Three proposed lower bounds for three attracting masses, 3, 7 and 7

In the 3D continuum (ħ = 1), three particles with masses 3, 7 and 7 have
H = p₁²/6 + p₂²/14 + p₃²/14 − 2/r₁₂ − 5/r₁₃ − 1/r₂₃.
E is the bottom of the spectrum at zero total momentum, with no exchange symmetry imposed.
Test these claims.
(a) The local energy of exp(−2.1r₁₂ − 21r₁₃/4 − 7r₂₃/4) is at least its value for a large triangle, where the 1/r terms vanish and no cosine exceeds 1: E ≥ (−4.2 − 105/4 − 7/4 − 14.7 − 2.1 − 21/4)/4.
(b) Replace each −g/r by its tangent in r², −3g/(2d) + gr²/(2d³), with g/d³ = 5mᵢmⱼ. All six modes then have frequency √85, so E ≥ 3√85 − 1.5·(420^(1/3) + 2625^(1/3) + 245^(1/3)).
(c) E is concave in the inverse masses and couplings, so they may be replaced by their means, 13/63 and 8/3. Hall and Post's bound then gives E ≥ −(9/8)·(8/3)²/(13/63).

Final and intermediate bounds are rounded outwards (lower ones down, upper ones up) unless marked otherwise, with their coefficients rounded in the safe direction. The gap comes from the printed bounds.

1. A trial state. Any state's mean energy bounds E from above. Put r₁₂ = x + y, r₁₃ = x + z, r₂₃ = y + z, with volume r₁₂r₁₃r₂₃ dx dy dz. For the weight exp(−αx − βy − γz), let Π = αβγ. In units of 1/Π³, the overlap (the integral of 1) is 2(α + β + γ)(αβ + αγ + βγ) − 4Π, and the integral of 1/r₁₂ is 2α²β² + (α + β + γ)Π. By parts, ψ = e^(−F) has ⟨p²⟩ = ⟨∇²F⟩/2. Take ψ = exp(−r₁₂ − 5r₁₃/2 − 3r₂₃/2).
ψ² has (α, β, γ) = (7, 5, 8), Π = 280 and overlap 2·20·131 − 4·280 = 4120. 1/r₁₂ gives 2·35² + 5600 = 8050, 1/r₁₃ gives 2·56² + 5600 = 11872 and 1/r₂₃ gives 2·40² + 5600 = 8800.
Then p₁² gives 8050 + (5/2)·11872 = 37730, p₂² gives 8050 + (3/2)·8800 = 21250 and p₃² gives (5/2)·11872 + (3/2)·8800 = 42880. The kinetic energy is (1/6)·37730 + (1/14)·21250 + (1/14)·42880 = 228250/21 and the net attraction is 2·8050 + 5·11872 + 8800 = 84260.
Multiplying the exponents by λ gives ⟨H⟩ ≤ 2.6382λ² − 20.451λ. At λ ≈ 3.876, E ≤ −20.451²/(4·2.6382) ≤ −39.63.

2. A bound that holds. Each of these momenta is conjugate to its pair's separation, and is squared using p₁ + p₂ + p₃ = 0:
k₁₂ = p₁/3 − 2p₂/3, k₁₂² = p₁²/3 + 2p₂²/3 − 2p₃²/9
k₁₃ = 0.6p₁ − 0.4p₃, k₁₃² = 0.6p₁² − 0.24p₂² + 0.4p₃²
k₂₃ = 0.8p₂ − p₃/5, k₂₃² = −0.16p₁² + 0.8p₂² + p₃²/5
The kinetic energy is at least 0.125k₁₂² + 0.222k₁₃² + 0.0517k₂₃², term by term:
p₁²: (1/3)·0.125 + 0.6·0.222 − 0.16·0.0517 ≤ 1/6
p₂²: (2/3)·0.125 − 0.24·0.222 + 0.8·0.0517 ≤ 1/14
p₃²: −(2/9)·0.125 + 0.4·0.222 + 0.2·0.0517 ≤ 1/14
As ak² − g/r ≥ −g²/(4a), E ≥ −(4/0.125 + 25/0.222 + 1/0.0517)/4 ≥ −40.99.

3. The claims.
(a) comes to −13.57 (rounded down), and is false: the trial state lies at least 26.06 below it. Those exponents are half the cusp values, so −1/r₁₂ − 5/(2r₁₃) − 1/(2r₂₃) is left over and the local energy has no lower bound.
(b) comes to −13.66 (rounded down), and is false: the trial state lies at least 25.97 below it. −1/r is concave in r², so its tangents lie above it, and the number is an upper bound.
(c) comes to −38.77 (rounded down), and is false: the trial state lies at least 0.86 below it. Concavity runs the other way: the symmetric system is the mean of the six relabellings of this one, so its energy is at least E.

Result: −40.99 ≤ E ≤ −39.63. The gap is 3.4% of the trial state's total binding, 39.63.